# A lower bound from sets of anticommuting Pauli strings: 6 electrons in 5 orbitals of V(CN)(CO)₃ with its V–C2 bond stretched to 2.25 Å

V(CN)(CO)₃, tetrahedral at the metal, with its V–C2 bond stretched from 2.00 to 2.25 Å. Bond lengths in Å: C2–N 1.17. We keep 6 electrons in 5 atom-centred combinations of RHF/6-31G orbitals, and freeze the other 72. They are 1 = sp(N), 2 = sd(V→C2), 3 = sp(C2→V), 4 = p(C2), 5 = p(N). Only the Coulomb integrals (pp|qq) and the larger exchange integrals (pq|pq) are kept, and the mean field of the others is included in h.

H = Σ h_pq E_pq + ½ Σ (pq|rs) (E_pq E_rs − δ_qr E_ps), where E_pq = a†_p↑ a_q↑ + a†_p↓ a_q↓. It is defined by these rounded integrals, in units of 5 millihartree, with h_pq = h_qp and (pq|rs) = (qp|rs) = (rs|pq). Any others are zero.
h11 = −553, h22 = −235, h33 = −478, h44 = −451, h55 = −517, h12 = −5, h13 = 8, h23 = −31, h45 = −39
(11|11) = 153, (11|22) = 29, (11|33) = 52, (11|44) = 62, (11|55) = 132, (22|22) = 115, (22|33) = 62, (22|44) = 48, (22|55) = 32, (33|33) = 127, (33|44) = 109, (33|55) = 59, (44|44) = 123, (44|55) = 73, (55|55) = 148
(15|15) = 19, (34|34) = 16

Proved bounds are rounded outwards, and the gaps between them come from the printed numbers. Means, estimates and other approximate numbers below are rounded one at a time, so a list of them can miss its exact total in the last digit, and one that shows as zero may just be small. The bounds and gains that are used to compare choices come from unrounded coefficients, so a proof with rounded ones can differ from them. Choices that are combined are tuned again together, so their gains do not simply add.

The aim is to bound the lowest energy E with three up and three down electrons from below, mainly by using which terms of H anticommute.

## Pauli strings

Give each spin orbital a qubit, and write a string as its 5 up qubits, a dot and its 5 down qubits. The Jordan–Wigner mapping turns an occupation into (1 − Z)/2, and a hop a†_p a_q + a†_q a_p into (XZ…ZX + YZ…ZY)/2, running from p to q. With fixed numbers of up and down electrons, exchanging X and Y in a half that has an even number of each, as all of ours do, leaves a string's mean unchanged, and so does exchanging the two halves, in a ground state that is even or odd under reversing all spins. So we may add up the coefficients of such equivalent strings, and later use whichever of them is convenient. Then E is the mean, in that ground state, of
−1427 + 211 ZIIII·IIIII + 6.5 IZIII·IIIII + 140.5 IIZII·IIIII + 105.5 IIIZI·IIIII + 156.5 IIIIZ·IIIII + 14.5 ZZIII·IIIII + 26 ZIZII·IIIII + 31 ZIIZI·IIIII + 56.5 ZIIIZ·IIIII + 38.25 ZIIII·ZIIII + 14.5 ZIIII·IZIII + 26 ZIIII·IIZII + 31 ZIIII·IIIZI + 66 ZIIII·IIIIZ + 31 IZZII·IIIII + 24 IZIZI·IIIII + 16 IZIIZ·IIIII + 28.75 IZIII·IZIII + 31 IZIII·IIZII + 24 IZIII·IIIZI + 16 IZIII·IIIIZ + 46.5 IIZZI·IIIII + 29.5 IIZIZ·IIIII + 31.75 IIZII·IIZII + 54.5 IIZII·IIIZI + 29.5 IIZII·IIIIZ + 36.5 IIIZZ·IIIII + 30.75 IIIZI·IIIZI + 36.5 IIIZI·IIIIZ + 37 IIIIZ·IIIIZ − 10 XXIII·IIIII + 16 XZXII·IIIII − 62 IXXII·IIIII − 78 IIIXX·IIIII + 19 XZZZX·XZZZX + 16 IIXXI·IIXXI

Each string P has P² = 1, so 1 ± P = (1 ± P)²/2 is a square. Bounding every string by itself gives E ≥ −1427 − 1628 = −3055.

## A trial state

H is small enough to diagonalize numerically, so we use the ground state and its energy to choose a short trial state, allowing up to nine configurations and 36 determinants in all. For an upper bound, mix these configurations, where |202↑↓⟩ means a†_1↑ a†_1↓ a†_3↑ a†_3↓ a†_4↑ a†_5↓ acting on the vacuum, and so on:
φ1 = |202↑↓⟩ − |202↓↑⟩
φ2 = |20202⟩
φ3 = |20220⟩
φ4 = |2↑↓↑↓⟩ − |2↑↓↓↑⟩ − |2↓↑↑↓⟩ + |2↓↑↓↑⟩
φ5 = |2↑↓02⟩ − |2↓↑02⟩
φ6 = |2↑↓20⟩ − |2↓↑20⟩
φ7 = |220↑↓⟩ − |220↓↑⟩
φ8 = |22020⟩
φ9 = |22002⟩
The determinant |202↑↓⟩ has the energy −2·553 − 2·478 − 451 − 517 + 153 + 127 + 4·52 + 2·62 + 2·132 + 2·109 + 2·59 + 73 − 19 − 16 = −1780. By the Slater–Condon rules, the lower triangle of ⟨φi|H + 1780|φj⟩ is
φ1: 0
φ2: −78, 46
φ3: −78, 0, 79
φ4: −124, 0, 0, 208
φ5: 0, −62, 0, −156, 248
φ6: 0, 0, −62, −156, 0, 210
φ7: 0, 0, 0, −124, 0, 0, 444
φ8: 0, 0, 0, 0, 0, −62, −78, 249
φ9: 0, 0, 0, 0, −62, 0, −78, 0, 320
Take ψ = 50 φ1 + 38 φ2 + 30 φ3 + 22 φ4 + 15 φ5 + 15 φ6 + 5 φ7 + 4 φ8 + 3 φ9. Then ⟨ψ|H + 1780|ψ⟩ = −822150 and ⟨ψ|ψ⟩ = 10255, so E ≤ −1780 − 822150/10255 ≤ −1860.17.

## Using the numbers of electrons

A term c P wastes |c| + c ⟨P⟩, which we work out, like the later slacks and sums of squares, from unrounded means. In ψ, the strings with only Z waste about 1109.0, because they can't all take their best signs at once, and the others waste 85.8. But the numbers of electrons are fixed, so
M↑ = 1 + ZIIII·IIIII + IZIII·IIIII + IIZII·IIIII + IIIZI·IIIII + IIIIZ·IIIII
is zero. So we can add ½ (M B + B M) for any B, which is the product M B without the pairs of strings that anticommute. Each string in B adds its coefficient to all its products with a single Z, so it can reduce several of them at once. We can also subtract a product (1 ± P)(1 ± P′) of commuting strings, which is a square, and wastes little if one factor nearly vanishes in ψ. We let B have a constant, each single Z and each hop with a nonzero (pq|rr), and allow every product in which P and P′ are single Z, or are ZZ that share a Z. We expect good multiples to cancel the strings whose signs are wrong for ψ, and to leave large ones with the right sign, as the next step will need those. To find the multiples, we don't use ψ, but look ahead, and tune them for a high bound together with sets of anticommuting strings of any size, with a small penalty on the products. We keep those multiples throughout, though others may suit single strings or pairs better. With multiples that were tuned numerically, together with anticommuting sets, adding
M↑ (−60.5 − 9.75 ZIIII·IIIII − 0.75 IZIII·IIIII − 16.25 IIZII·IIIII − 21.25 IIIZI·IIIII − 15.25 IIIIZ·IIIII − 11.5 IIIII·ZIIII − 0.25 IIIII·IZIII − 30.75 IIIII·IIZII − 23.75 IIIII·IIIZI − 27.75 IIIII·IIIIZ)
and subtracting
26(1 + ZIIII·IIIII)(1 + IIIIZ·IIIII) + 26.75(1 + ZIIII·IIIII)(1 + IIIII·ZIIII) + 26.75(1 + ZIIII·IIIII)(1 + IIIII·IIIIZ) + 25.75(1 − IZIII·IIIII)(1 − IIIII·IZIII) + (1 + IIZII·IIIII)(1 + IIIII·IIZII) + 2.75(1 + ZZIII·IIIII)(1 + ZIIII·IZIII) + 5.25(1 + ZIIIZ·IIIII)(1 − ZIIII·IIZII) + 4.25(1 − ZIIII·IIZII)(1 − ZIIII·IIIZI) + 2.25(1 + IZZII·IIIII)(1 + IZIZI·IIIII) + 12(1 + IZZII·IIIII)(1 − IZIII·IIIIZ) + 2.75(1 + IIZZI·IIIII)(1 − IIZII·IIIIZ) + 2(1 − IIZIZ·IIIII)(1 − IIZII·IIIIZ)
leaves the constant −1688.25 and these strings.

| string | coefficient | mean in ψ |
| --- | --- | --- |
| ZIIII·IIIII | 23 | −1.00 |
| IZIII·IIIII | −3.5 | 0.71 |
| IIZII·IIIII | 31 | −0.71 |
| IIIIZ·IIIII | 0.25 | −0.05 |
| ZZIII·IIIII | 1.25 | −0.71 |
| ZIIIZ·IIIII | 0.25 | 0.05 |
| ZIIII·IIZII | −6.75 | 0.71 |
| IZZII·IIIII | −0.25 | −1.00 |
| IZIZI·IIIII | −0.25 | 0.05 |
| IIZZI·IIIII | −0.25 | −0.05 |
| IIZII·IIIIZ | −7 | 0.05 |
| IIIZI·IIIZI | 7 | −0.36 |
| IIIZI·IIIIZ | −12.25 | 0.36 |
| IIIIZ·IIIIZ | 7.25 | −0.36 |
| XXIII·IIIII | −10 | 0.00 |
| XZXII·IIIII | 16 | 0.00 |
| IXXII·IIIII | −62 | 0.69 |
| IIIXX·IIIII | −78 | 0.93 |
| XZZZX·XZZZX | 19 | 0.00 |
| IIXXI·IIXXI | 16 | 0.00 |

The products waste about 6.1. Now the strings with only Z waste about 37.4 and the others 85.8, and bounding each by itself gives E ≥ −1688.25 − 301.25 = −1989.5.

## Pairs of anticommuting strings

Two strings anticommute when the number of places at which they have different letters, neither of them I, is odd. If all the strings in A = Σ c P anticommute with each other, their cross terms cancel and A² = Σ c². So for any r ≥ √(Σ c²), r + A ≥ (r + A)²/2r ≥ 0, and the whole set costs r in place of Σ |c|. We take r to be that root, rounded up. A small term x that joins a large term z then adds only about x²/2z. So we expect a string whose mean is small to do best with a partner that is large and already has the right sign. A large string can be divided among several sets, and it is best divided in proportion to the sizes of its partners.

Searching numerically through the 50 inequivalent pairs for the best bound, and then dropping any that add little, gives these.

| set | r | slack in ψ |
| --- | --- | --- |
| 23 ZIIII·IIIII + 16 XZXII·IIIII | 28.02 | 5.02 |
| 31 IIZII·IIIII − 37.5 IXXII·IIIII | 48.66 | 0.76 |
| −3.5 IZIII·IIIII − 4.2 IYYII·IIIII | 5.47 | 0.09 |
| −10 XXIII·IIIII − 12.1 IYYII·IIIII | 15.7 | 7.33 |
| 7 IIIZI·IIIZI − 8 IIIXX·IIIII | 10.64 | 0.68 |
| −12.25 IIIZI·IIIIZ − 13.9 IIIXX·IIIII | 18.53 | 1.20 |
| 7.25 IIIIZ·IIIIZ − 8.3 IIIXX·IIIII | 11.03 | 0.71 |
| −6.75 ZIIII·IIZII − 8.2 IIIII·IXXII | 10.63 | 0.18 |
| −7 IIZII·IIIIZ − 8 IIIII·IIIXX | 10.64 | 2.85 |
| −21.6 IIIXX·IIIII + 19 XZZZX·XZZZX | 28.77 | 8.74 |
| −18.2 IIIXX·IIIII + 16 IIYYI·IIXXI | 24.24 | 7.36 |

That leaves, outside any set,
0.25 IIIIZ·IIIII + 1.25 ZZIII·IIIII + 0.25 ZIIIZ·IIIII − 0.25 IZZII·IIIII − 0.25 IZIZI·IIIII − 0.25 IIZZI·IIIII
whose sizes add up to 2.5, with a slack of about 1.86 in ψ.
Hence E ≥ −1688.25 − 28.02 − 48.66 − 5.47 − 15.7 − 10.64 − 18.53 − 11.03 − 10.63 − 10.64 − 28.77 − 24.24 − 2.5 = −1903.08.

## Larger sets

The same square shows that the means of anticommuting strings obey the uncertainty relation Σ ⟨P⟩² ≤ 1. The bound above, with its best shares, would be reached if each string had the mean −c/r of its set, or ±1 outside any set. A larger set can help only if those means break the relation. Repeat the numerical search, with sets of any size. Its result includes six larger sets. The table has the three with the largest r, and for comparison four random sets, cut to their three largest strings. The last column is what each would add alone to the pairs' bound (computed, not proved).

| source | strings | means that reach the bound | their sum of squares | the same sum in ψ | gain |
| --- | --- | --- | --- | --- | --- |
| the search | IIZII·IIIII, XZXII·IIIII, IXXII·IIIII, IIYYI·IIXXI | −0.64, −0.57, 0.77, −0.66 | 1.76 | 0.98 | 10.6 |
| the search | IIIZI·IIIIZ, IIIXX·IIIII, XZZZX·XZZZX | 0.66, 0.75, −0.66 | 1.44 | 0.99 | 5.5 |
| the search | ZIIII·IIIII, XXIII·IIIII, XZXII·IIIII, XZZZX·XZZZX | −0.82, 0.64, −0.57, −0.66 | 1.84 | 1.00 | 10.1 |
| random | ZZIII·IIIII, XZXII·IIIII, XZZZX·XZZZX | −1.00, −0.57, −0.66 | 1.76 | 0.50 | 0.6 |
| random | IZIZI·IIIII, IIIXX·IIIII, IIYYI·IIXXI | 1.00, 0.75, −0.66 | 2.00 | 0.86 | 0.2 |
| random | XZXII·IIIII, IXXII·IIIII, IIYYI·IIXXI | −0.57, 0.77, −0.66 | 1.36 | 0.48 | 1.4 |
| random | IIIII·XZXII, IIIII·IXXII, IIXXI·IIYYI | −0.57, 0.77, −0.66 | 1.36 | 0.48 | 1.4 |

In full, that search gives these sets.

| set | r | slack in ψ |
| --- | --- | --- |
| −3.5 IZIII·IIIII − 2.1 XXIII·IIIII − 5.4 IYYII·IIIII | 6.77 | 0.56 |
| 7 IIIZI·IIIZI − 14.6 IIIXX·IIIII | 16.2 | 0.12 |
| 7.25 IIIIZ·IIIIZ − 15.1 IIIXX·IIIII | 16.76 | 0.13 |
| 23 ZIIII·IIIII − 7.9 XXIII·IIIII + 4.2 XZXII·IIIII + 6.1 XZZZX·XZZZX | 25.43 | 2.43 |
| −12.25 IIIZI·IIIIZ − 30.7 IIIXX·IIIII + 8.2 XZZZX·XZZZX | 34.06 | 1.15 |
| −7 IIZII·IIIIZ − 17.6 IIIII·IIIXX + 4.7 XZZZX·XZZZX | 19.52 | 2.82 |
| −6.75 ZIIII·IIZII + 2.1 IIIII·XZXII − 10.1 IIIII·IXXII + 2.9 IIXXI·IIYYI | 12.67 | 0.90 |
| 31 IIZII·IIIII + 9.7 XZXII·IIIII − 46.5 IXXII·IIIII + 13.1 IIYYI·IIXXI | 58.22 | 4.10 |

That leaves, outside any set,
0.25 IIIIZ·IIIII + 1.25 ZZIII·IIIII + 0.25 ZIIIZ·IIIII − 0.25 IZZII·IIIII − 0.25 IZIZI·IIIII − 0.25 IIZZI·IIIII
whose sizes add up to 2.5, with a slack of about 1.86 in ψ.
Hence E ≥ −1688.25 − 6.77 − 16.2 − 16.76 − 25.43 − 34.06 − 19.52 − 12.67 − 58.22 − 2.5 = −1880.38.

## Result

So −1880.38 ≤ E ≤ −1860.17 is proved for this Hamiltonian. The window is 20.21 wide (about 101 millihartree). Diagonalizing in floating point gives E ≈ −1861.75, which isn't part of the proof.

# The same method for 6 electrons in 5 orbitals of V(CN)(CO)₃ with its V–C2 bond stretched to 2.60 Å

V(CN)(CO)₃, tetrahedral at the metal, with its V–C2 bond stretched from 2.00 to 2.60 Å. Bond lengths in Å: C2–N 1.17. We keep 6 electrons in 5 atom-centred combinations of RHF/6-31G orbitals, and freeze the other 72. They are 1 = sp(N), 2 = sp(C2), 3 = p(C2), 4 = p(N), 5 = sd(V). Only the Coulomb integrals (pp|qq) and the larger exchange integrals (pq|pq) are kept, and the mean field of the others is included in h.

H = Σ h_pq E_pq + ½ Σ (pq|rs) (E_pq E_rs − δ_qr E_ps), where E_pq = a†_p↑ a_q↑ + a†_p↓ a_q↓. It is defined by these rounded integrals, in units of 5 millihartree, with h_pq = h_qp and (pq|rs) = (qp|rs) = (rs|pq). Any others are zero.
h11 = −550, h22 = −467, h33 = −446, h44 = −514, h55 = −206, h12 = 7, h15 = −4, h25 = −23, h34 = −39
(11|11) = 152, (11|22) = 51, (11|33) = 62, (11|44) = 132, (11|55) = 27, (22|22) = 124, (22|33) = 108, (22|44) = 58, (22|55) = 53, (33|33) = 123, (33|44) = 73, (33|55) = 43, (44|44) = 148, (44|55) = 29, (55|55) = 93
(14|14) = 19, (23|23) = 16

The aim is to bound the lowest energy E with three up and three down electrons from below, mainly by using which terms of H anticommute.

## Pauli strings

Give each spin orbital a qubit, and write a string as its 5 up qubits, a dot and its 5 down qubits. With fixed numbers of up and down electrons, exchanging X and Y in a half that has an even number of each, as all of ours do, leaves a string's mean unchanged, and so does exchanging the two halves, in a ground state that is even or odd under reversing all spins. So we may add up the coefficients of such equivalent strings, and later use whichever of them is convenient. Then E is the mean, in that ground state, of
−1404.5 + 211.5 ZIIII·IIIII + 143 IZIII·IIIII + 106.5 IIZII·IIIII + 157.5 IIIZI·IIIII + 7.5 IIIIZ·IIIII + 25.5 ZZIII·IIIII + 31 ZIZII·IIIII + 56.5 ZIIZI·IIIII + 13.5 ZIIIZ·IIIII + 38 ZIIII·ZIIII + 25.5 ZIIII·IZIII + 31 ZIIII·IIZII + 66 ZIIII·IIIZI + 13.5 ZIIII·IIIIZ + 46 IZZII·IIIII + 29 IZIZI·IIIII + 26.5 IZIIZ·IIIII + 31 IZIII·IZIII + 54 IZIII·IIZII + 29 IZIII·IIIZI + 26.5 IZIII·IIIIZ + 36.5 IIZZI·IIIII + 21.5 IIZIZ·IIIII + 30.75 IIZII·IIZII + 36.5 IIZII·IIIZI + 21.5 IIZII·IIIIZ + 14.5 IIIZZ·IIIII + 37 IIIZI·IIIZI + 14.5 IIIZI·IIIIZ + 23.25 IIIIZ·IIIIZ + 14 XXIII·IIIII − 8 XZZZX·IIIII − 46 IXZZX·IIIII − 78 IIXXI·IIIII + 19 XZZXI·XZZXI + 16 IXXII·IXXII

Bounding every string by itself gives E ≥ −1404.5 − 1585.5 = −2990.

## A trial state

H is small enough to diagonalize numerically, so we use the ground state and its energy to choose a short trial state, allowing up to nine configurations and 36 determinants in all. For an upper bound, mix these configurations, where |22↑↓0⟩ means a†_1↑ a†_1↓ a†_2↑ a†_2↓ a†_3↑ a†_4↓ acting on the vacuum, and so on:
φ1 = |22↑↓0⟩ − |22↓↑0⟩
φ2 = |22020⟩
φ3 = |22200⟩
φ4 = |2↑↑↓↓⟩ − |2↑↓↑↓⟩ − |2↓↑↓↑⟩ + |2↓↓↑↑⟩
φ5 = |2↑02↓⟩ − |2↓02↑⟩
φ6 = |2↑20↓⟩ − |2↓20↑⟩
φ7 = |20↑↓2⟩ − |20↓↑2⟩
φ8 = |↑2↑↓↓⟩ − |↑2↓↑↓⟩ − |↓2↑↓↑⟩ + |↓2↓↑↑⟩
φ9 = |↑202↓⟩ − |↓202↑⟩
The determinant |22↑↓0⟩ has the energy −2·550 − 2·467 − 446 − 514 + 152 + 124 + 4·51 + 2·62 + 2·132 + 2·108 + 2·58 + 73 − 19 − 16 = −1756. By the Slater–Condon rules, the lower triangle of ⟨φi|H + 1756|φj⟩ is
φ1: 0
φ2: −78, 44
φ3: −78, 0, 81
φ4: −92, 0, 0, 224
φ5: 0, −46, 0, −156, 256
φ6: 0, 0, −46, −156, 0, 218
φ7: 0, 0, 0, −92, 0, 0, 446
φ8: −16, 0, 0, −28, 0, 0, 0, 442
φ9: 0, −8, 0, 0, −14, 0, 0, −156, 160
Take ψ = 50 φ1 + 39 φ2 + 29 φ3 + 17 φ4 + 11 φ5 + 11 φ6 + 3 φ7 + 2 φ8 + 3 φ9. Then ⟨ψ|H + 1756|ψ⟩ = −627103 and ⟨ψ|ψ⟩ = 9054, so E ≤ −1756 − 627103/9054 ≤ −1825.26.

## Using the numbers of electrons

A term c P wastes |c| + c ⟨P⟩, which we work out, like the later slacks and sums of squares, from unrounded means. In ψ, the strings with only Z waste about 1082.2, and the others waste 82.5. But the numbers of electrons are fixed, so
M↑ = 1 + ZIIII·IIIII + IZIII·IIIII + IIZII·IIIII + IIIZI·IIIII + IIIIZ·IIIII
is zero. So we can add ½ (M B + B M) for any B, which is the product M B without the pairs of strings that anticommute. With multiples that were tuned numerically, together with anticommuting sets, adding
M↑ (−63.25 − 9.25 ZIIII·IIIII − 16.25 IZIII·IIIII − 21.75 IIZII·IIIII − 14.75 IIIZI·IIIII + 0.25 IIIIZ·IIIII − 14.5 IIIII·ZIIII − 29.5 IIIII·IZIII − 24.5 IIIII·IIZII − 28 IIIII·IIIZI + 3 IIIII·IIIIZ)
and subtracting
28(1 + ZIIII·IIIII)(1 + IIIZI·IIIII) + 23.5(1 + ZIIII·IIIII)(1 + IIIII·ZIIII) + 3(1 + ZIIII·IIIII)(1 − IIIII·IIZII) + 23.5(1 + ZIIII·IIIII)(1 + IIIII·IIIZI) + 1.5(1 + IZIII·IIIII)(1 + IIIII·IZIII) + 24.25(1 − IIIIZ·IIIII)(1 − IIIII·IIIIZ) + 4.5(1 + ZIIZI·IIIII)(1 − ZIIII·IZIII) + 2(1 + ZIIIZ·IIIII)(1 + ZIIII·IIIIZ) + 5(1 − ZIIII·IZIII)(1 − ZIIII·IIZII) + 3(1 + IZZII·IIIII)(1 − IZIII·IIIZI) + 2(1 − IZIZI·IIIII)(1 − IZIII·IIIZI) + 10.5(1 + IZIIZ·IIIII)(1 − IZIII·IIIZI)
leaves the constant −1660.25 and these strings.

| string | coefficient | mean in ψ |
| --- | --- | --- |
| ZIIII·IIIII | 23 | −1.00 |
| IZIII·IIIII | 31 | −0.81 |
| IIIIZ·IIIII | −4 | 0.81 |
| ZIIIZ·IIIII | 2.5 | −0.81 |
| ZIIII·IZIII | −9 | 0.81 |
| IZIII·IIIZI | −8.5 | 0.08 |
| IIZII·IIZII | 6.25 | −0.37 |
| IIZII·IIIZI | −13 | 0.37 |
| IIIZI·IIIZI | 7 | −0.37 |
| XXIII·IIIII | 14 | −0.02 |
| XZZZX·IIIII | −8 | 0.07 |
| IXZZX·IIIII | −46 | 0.56 |
| IIXXI·IIIII | −78 | 0.92 |
| XZZXI·XZZXI | 19 | 0.00 |
| IXXII·IXXII | 16 | 0.00 |

The products waste about 4.5. Now the strings with only Z waste about 33.2 and the others 82.5, and bounding each by itself gives E ≥ −1660.25 − 285.25 = −1945.5.

## Pairs of anticommuting strings

Searching numerically through the 35 inequivalent pairs for the best bound, and then dropping any that add little, gives these.

| set | r | slack in ψ |
| --- | --- | --- |
| 14.6 ZIIII·IIIII + 14 XXIII·IIIII | 20.23 | 5.37 |
| 8.4 ZIIII·IIIII − 8 XZZZX·IIIII | 11.6 | 2.67 |
| −4 IIIIZ·IIIII − 4.2 IXZZX·IIIII | 5.8 | 0.19 |
| 31 IZIII·IIIII − 32.4 IYZZY·IIIII | 44.85 | 1.34 |
| 6.25 IIZII·IIZII − 7 IIXXI·IIIII | 9.39 | 0.66 |
| −13 IIZII·IIIZI − 14.5 IIXXI·IIIII | 19.48 | 1.38 |
| 7 IIIZI·IIIZI − 7.8 IIXXI·IIIII | 10.49 | 0.75 |
| −9 ZIIII·IZIII − 9.4 IIIII·IYZZY | 13.02 | 0.42 |
| −8.5 IZIII·IIIZI − 9.5 IIIII·IIXXI | 12.75 | 3.36 |
| −21.3 IIIII·IIXXI + 19 XZZXI·XZZXI | 28.55 | 8.98 |
| −17.9 IIIII·IIXXI + 16 IXXII·IYYII | 24.01 | 7.56 |

That leaves, outside any set,
2.5 ZIIIZ·IIIII
whose sizes add up to 2.5, with a slack of about 0.46 in ψ.
Hence E ≥ −1660.25 − 20.23 − 11.6 − 5.8 − 44.85 − 9.39 − 19.48 − 10.49 − 13.02 − 12.75 − 28.55 − 24.01 − 2.5 = −1862.92.

## Larger sets

Repeat the numerical search, with sets of any size. Its result includes six larger sets. The table has the three with the largest r, and for comparison four random sets, cut to their three largest strings. The last column is what each would add alone to the pairs' bound (computed, not proved).

| source | strings | means that reach the bound | their sum of squares | the same sum in ψ | gain |
| --- | --- | --- | --- | --- | --- |
| the search | IZIII·IIIII, XXIII·IIIII, IYZZY·IIIII, IYYII·IXXII | −0.69, −0.69, 0.72, −0.67 | 1.92 | 0.98 | 12.7 |
| the search | IIZII·IIIZI, IIXXI·IIIII, XZZXI·XZZXI | 0.67, 0.75, −0.67 | 1.44 | 0.98 | 5.8 |
| the search | ZIIII·IIIII, XXIII·IIIII, XZZZX·IIIII, XZZXI·XZZXI | −0.72, −0.69, 0.69, −0.67 | 1.92 | 1.00 | 9.5 |
| random | IIIIZ·IIIII, XZZZX·IIIII, IXZZX·IIIII | 0.69, 0.69, 0.72 | 1.48 | 0.98 | 1.6 |
| random | ZIIII·IZIII, IIIII·XXIII, XZZXI·XZZXI | 0.69, −0.69, −0.67 | 1.40 | 0.66 | 1.5 |
| random | IZIII·IIIZI, XXIII·IIIII, XZZXI·XZZXI | 0.67, −0.69, −0.67 | 1.37 | 0.01 | 1.0 |
| random | IZIII·IIIZI, IIIII·IIXXI, IXXII·IYYII | 0.67, 0.75, −0.67 | 1.44 | 0.85 | 4.1 |

In full, that search gives these sets.

| set | r | slack in ψ |
| --- | --- | --- |
| −4 IIIIZ·IIIII − 1.5 XZZZX·IIIII − 4.2 IXZZX·IIIII | 6 | 0.28 |
| 6.25 IIZII·IIZII − 12.2 IIXXI·IIIII | 13.71 | 0.20 |
| 7 IIIZI·IIIZI − 13.7 IIXXI·IIIII | 15.39 | 0.23 |
| 23 ZIIII·IIIII + 4.2 XXIII·IIIII − 6.5 XZZZX·IIIII + 7.6 XZZXI·XZZXI | 25.43 | 1.97 |
| −13 IIZII·IIIZI − 33.7 IIXXI·IIIII + 11.4 XZZXI·XZZXI | 37.88 | 2.14 |
| −9 ZIIII·IZIII + 2.2 IIIII·XXIII − 9.4 IIIII·IYZZY + 2.7 IXXII·IYYII | 13.48 | 0.84 |
| −8.5 IZIII·IIIZI − 18.4 IIIII·IIXXI + 4.1 IXXII·IYYII | 20.68 | 3.12 |
| 31 IZIII·IIIII + 7.6 XXIII·IIIII − 32.4 IYZZY·IIIII + 9.2 IYYII·IXXII | 46.41 | 2.73 |

That leaves, outside any set,
2.5 ZIIIZ·IIIII
whose sizes add up to 2.5, with a slack of about 0.46 in ψ.
Hence E ≥ −1660.25 − 6 − 13.71 − 15.39 − 25.43 − 37.88 − 13.48 − 20.68 − 46.41 − 2.5 = −1841.73.

## Result

So −1841.73 ≤ E ≤ −1825.26 is proved for this Hamiltonian. The window is 16.47 wide (about 82 millihartree). Diagonalizing in floating point gives E ≈ −1826.34, which isn't part of the proof.

# The same method for 6 electrons in 5 orbitals of V(CN)(CO)₃ with its V–C2 bond stretched to 3.50 Å

V(CN)(CO)₃, tetrahedral at the metal, with its V–C2 bond stretched from 2.00 to 3.50 Å. Bond lengths in Å: C2–N 1.17. We keep 6 electrons in 5 atom-centred combinations of RHF/6-31G orbitals, and freeze the other 72. They are 1 = sp(N), 2 = sp(C2), 3 = p(C2), 4 = p(N), 5 = sd(V). Only the Coulomb integrals (pp|qq) and the larger exchange integrals (pq|pq) are kept, and the mean field of the others is included in h. Off-diagonal elements of h that are smaller than 20 millihartree are dropped.

H = Σ h_pq E_pq + ½ Σ (pq|rs) (E_pq E_rs − δ_qr E_ps), where E_pq = a†_p↑ a_q↑ + a†_p↓ a_q↓. It is defined by these rounded integrals, in units of 5 millihartree, with h_pq = h_qp and (pq|rs) = (qp|rs) = (rs|pq). Any others are zero.
h11 = −541, h22 = −446, h33 = −434, h44 = −506, h55 = −165, h12 = 6, h25 = −13, h34 = −39
(11|11) = 151, (11|22) = 51, (11|33) = 62, (11|44) = 131, (11|55) = 23, (22|22) = 119, (22|33) = 106, (22|44) = 58, (22|55) = 40, (33|33) = 123, (33|44) = 73, (33|55) = 33, (44|44) = 147, (44|55) = 24, (55|55) = 71
(14|14) = 19, (23|23) = 16

The aim is to bound the lowest energy E with three up and three down electrons from below, mainly by using which terms of H anticommute.

## Pauli strings

Give each spin orbital a qubit, and write a string as its 5 up qubits, a dot and its 5 down qubits. With fixed numbers of up and down electrons, exchanging X and Y in a half that has an even number of each, as all of ours do, leaves a string's mean unchanged, and so does exchanging the two halves, in a ground state that is even or odd under reversing all spins. So we may add up the coefficients of such equivalent strings, and later use whichever of them is convenient. Then E is the mean, in that ground state, of
−1355.75 + 208 ZIIII·IIIII + 139.5 IZIII·IIIII + 106.5 IIZII·IIIII + 156 IIIZI·IIIII + 9.5 IIIIZ·IIIII + 25.5 ZZIII·IIIII + 31 ZIZII·IIIII + 56 ZIIZI·IIIII + 11.5 ZIIIZ·IIIII + 37.75 ZIIII·ZIIII + 25.5 ZIIII·IZIII + 31 ZIIII·IIZII + 65.5 ZIIII·IIIZI + 11.5 ZIIII·IIIIZ + 45 IZZII·IIIII + 29 IZIZI·IIIII + 20 IZIIZ·IIIII + 29.75 IZIII·IZIII + 53 IZIII·IIZII + 29 IZIII·IIIZI + 20 IZIII·IIIIZ + 36.5 IIZZI·IIIII + 16.5 IIZIZ·IIIII + 30.75 IIZII·IIZII + 36.5 IIZII·IIIZI + 16.5 IIZII·IIIIZ + 12 IIIZZ·IIIII + 36.75 IIIZI·IIIZI + 12 IIIZI·IIIIZ + 17.75 IIIIZ·IIIIZ + 12 XXIII·IIIII − 26 IXZZX·IIIII − 78 IIXXI·IIIII + 19 XZZXI·XZZXI + 16 IXXII·IXXII

Bounding every string by itself gives E ≥ −1355.75 − 1506.75 = −2862.5.

## A trial state

H is small enough to diagonalize numerically, so we use the ground state and its energy to choose a short trial state, allowing up to nine configurations and 36 determinants in all. For an upper bound, mix these configurations, where |22↑↓0⟩ means a†_1↑ a†_1↓ a†_2↑ a†_2↓ a†_3↑ a†_4↓ acting on the vacuum, and so on:
φ1 = |22↑↓0⟩ − |22↓↑0⟩
φ2 = |22020⟩
φ3 = |22200⟩
φ4 = |2↑↑↓↓⟩ − |2↑↓↑↓⟩ − |2↓↑↓↑⟩ + |2↓↓↑↑⟩
φ5 = |2↑02↓⟩ − |2↓02↑⟩
φ6 = |2↑20↓⟩ − |2↓20↑⟩
φ7 = |20220⟩
φ8 = |02220⟩
The determinant |22↑↓0⟩ has the energy −2·541 − 2·446 − 434 − 506 + 151 + 119 + 4·51 + 2·62 + 2·131 + 2·106 + 2·58 + 73 − 19 − 16 = −1688. By the Slater–Condon rules, the lower triangle of ⟨φi|H + 1688|φj⟩ is
φ1: 0
φ2: −78, 41
φ3: −78, 0, 83
φ4: −52, 0, 0, 188
φ5: 0, −26, 0, −156, 238
φ6: 0, 0, −26, −156, 0, 198
φ7: 0, 16, 0, 0, 0, 0, 173
φ8: 0, 0, 19, 0, 0, 0, 0, 221
Take ψ = 50 φ1 + 41 φ2 + 29 φ3 + 12 φ4 + 8 φ5 + 8 φ6 − 3 φ7 − 2 φ8. Then ⟨ψ|H + 1688|ψ⟩ = −507423 and ⟨ψ|ψ⟩ = 8367, so E ≤ −1688 − 507423/8367 ≤ −1748.64.

## Using the numbers of electrons

A term c P wastes |c| + c ⟨P⟩, which we work out, like the later slacks and sums of squares, from unrounded means. In ψ, the strings with only Z waste about 1046.9, and the others waste 66.9. But the numbers of electrons are fixed, so
M↑ = 1 + ZIIII·IIIII + IZIII·IIIII + IIZII·IIIII + IIIZI·IIIII + IIIIZ·IIIII
is zero. So we can add ½ (M B + B M) for any B, which is the product M B without the pairs of strings that anticommute. With multiples that were tuned numerically, together with anticommuting sets, adding
M↑ (−64.75 − 10.5 ZIIII·IIIII − 15 IZIII·IIIII − 20.5 IIZII·IIIII − 16 IIIZI·IIIII + 4 IIIIZ·IIIII − 15.25 IIIII·ZIIII − 28.25 IIIII·IZIII − 24.75 IIIII·IIZII − 29.25 IIIII·IIIZI + 8.25 IIIII·IIIIZ)
and subtracting
25(1 + ZIIII·IIIII)(1 + IIIZI·IIIII) + 22.5(1 + ZIIII·IIIII)(1 + IIIII·ZIIII) + 3.5(1 + ZIIII·IIIII)(1 − IIIII·IIZII) + 21(1 + ZIIII·IIIII)(1 + IIIII·IIIZI) + 1.5(1 + IZIII·IIIII)(1 + IIIII·IZIII) + 21.5(1 − IIIIZ·IIIII)(1 − IIIII·IIIIZ) + 4.5(1 + ZIIZI·IIIII)(1 − ZIIII·IZIII) + 4.5(1 + ZIIIZ·IIIII)(1 + ZIIII·IIIIZ) + 5.5(1 − ZIIII·IZIII)(1 − ZIIII·IIZII) + 4(1 + IZZII·IIIII)(1 − IZIII·IIIZI) + 2(1 − IZIZI·IIIII)(1 − IZIII·IIIZI) + 9(1 + IZIIZ·IIIII)(1 − IZIII·IIIZI)
leaves the constant −1603 and these strings.

| string | coefficient | mean in ψ |
| --- | --- | --- |
| ZIIII·IIIII | 23 | −1.00 |
| IZIII·IIIII | 28.5 | −0.90 |
| ZIIIZ·IIIII | 0.5 | −0.90 |
| ZIIII·IZIII | −8 | 0.90 |
| IZIII·IIIZI | −9 | 0.10 |
| IIZII·IIZII | 6 | −0.33 |
| IIZII·IIIZI | −13.5 | 0.34 |
| IIIZI·IIIZI | 5.5 | −0.33 |
| XXIII·IIIII | 12 | 0.00 |
| IXZZX·IIIII | −26 | 0.42 |
| IIXXI·IIIII | −78 | 0.93 |
| XZZXI·XZZXI | 19 | −0.01 |
| IXXII·IXXII | 16 | −0.03 |

The products waste about 3.9. Now the strings with only Z waste about 28.5 and the others 66.9, and bounding each by itself gives E ≥ −1603 − 245 = −1848.

## Pairs of anticommuting strings

Searching numerically through the 28 inequivalent pairs for the best bound, and then dropping any that add little, gives these.

| set | r | slack in ψ |
| --- | --- | --- |
| 23 ZIIII·IIIII + 12 XXIII·IIIII | 25.95 | 2.97 |
| 28.5 IZIII·IIIII − 26 IYZZY·IIIII | 38.58 | 2.04 |
| 6 IIZII·IIZII − 7.5 IIXXI·IIIII | 9.61 | 0.65 |
| −13.5 IIZII·IIIZI − 16.8 IIXXI·IIIII | 21.56 | 1.43 |
| 5.5 IIIZI·IIIZI − 6.9 IIXXI·IIIII | 8.83 | 0.59 |
| −9 IZIII·IIIZI − 11.2 IIIII·IIXXI | 14.37 | 3.07 |
| −23.7 IIIII·IIXXI + 19 XZZXI·XZZXI | 30.38 | 8.11 |
| −11.9 IIIII·IIXXI + 9.6 IXXII·IYYII | 15.29 | 3.96 |
| −8 ZIIII·IZIII + 6.4 IYYII·IXXII | 10.25 | 2.88 |

That leaves, outside any set,
0.5 ZIIIZ·IIIII
whose sizes add up to 0.5, with a slack of about 0.05 in ψ.
Hence E ≥ −1603 − 25.95 − 38.58 − 9.61 − 21.56 − 8.83 − 14.37 − 30.38 − 15.29 − 10.25 − 0.5 = −1778.32.

## Larger sets

Repeat the numerical search, with sets of any size. Its result includes five larger sets. The table has the three with the largest r, and for comparison four random sets, cut to their three largest strings. The last column is what each would add alone to the pairs' bound (computed, not proved).

| source | strings | means that reach the bound | their sum of squares | the same sum in ψ | gain |
| --- | --- | --- | --- | --- | --- |
| the search | IIZII·IIIZI, IIXXI·IIIII, XZZXI·XZZXI | 0.63, 0.78, −0.63 | 1.39 | 0.98 | 5.5 |
| the search | IZIII·IIIII, XXIII·IIIII, IYZZY·IIIII, IYYII·IXXII | −0.74, −0.46, 0.67, −0.63 | 1.61 | 0.98 | 7.1 |
| the search | ZIIII·IIIII, XXIII·IIIII, XZZXI·XZZXI | −0.89, −0.46, −0.63 | 1.39 | 1.00 | 4.7 |
| random | ZIIIZ·IIIII, XXIII·IIIII, IYZZY·IIIII | −1.00, −0.46, 0.67 | 1.67 | 0.99 | 0.2 |
| random | ZIIIZ·IIIII, XXIII·IIIII, XZZXI·XZZXI | −1.00, −0.46, −0.63 | 1.61 | 0.81 | 0.2 |
| random | IZIII·IIIZI, IIIII·IIXXI, IXXII·IYYII | 0.63, 0.78, −0.63 | 1.39 | 0.87 | 3.5 |
| random | IIIII·XXIII, IIIII·IYZZY, IXXII·IYYII | −0.46, 0.67, −0.63 | 1.06 | 0.18 | 0.0 |

In full, that search gives these sets.

| set | r | slack in ψ |
| --- | --- | --- |
| 6 IIZII·IIZII − 11.8 IIXXI·IIIII | 13.24 | 0.29 |
| 5.5 IIIZI·IIIZI − 10.8 IIXXI·IIIII | 12.12 | 0.26 |
| 23 ZIIII·IIIII + 4.1 XXIII·IIIII + 7.3 XZZXI·XZZXI | 24.48 | 1.40 |
| −13.5 IIZII·IIIZI − 35 IIXXI·IIIII + 11.7 XZZXI·XZZXI | 39.3 | 2.11 |
| −8 ZIIII·IZIII + 1.7 IIIII·XXIII − 5.7 IIIII·IYZZY + 2.4 IXXII·IYYII | 10.26 | 0.61 |
| −9 IZIII·IIIZI − 20.4 IIIII·IIXXI + 5.3 IXXII·IYYII | 22.92 | 2.93 |
| 28.5 IZIII·IIIII + 6.2 XXIII·IIIII − 20.3 IYZZY·IIIII + 8.3 IYYII·IXXII | 36.5 | 2.11 |

That leaves, outside any set,
0.5 ZIIIZ·IIIII
whose sizes add up to 0.5, with a slack of about 0.05 in ψ.
Hence E ≥ −1603 − 13.24 − 12.12 − 24.48 − 39.3 − 10.26 − 22.92 − 36.5 − 0.5 = −1762.32.

## Result

So −1762.32 ≤ E ≤ −1748.64 is proved for this Hamiltonian. The window is 13.68 wide (about 68 millihartree). Diagonalizing in floating point gives E ≈ −1749.00, which isn't part of the proof.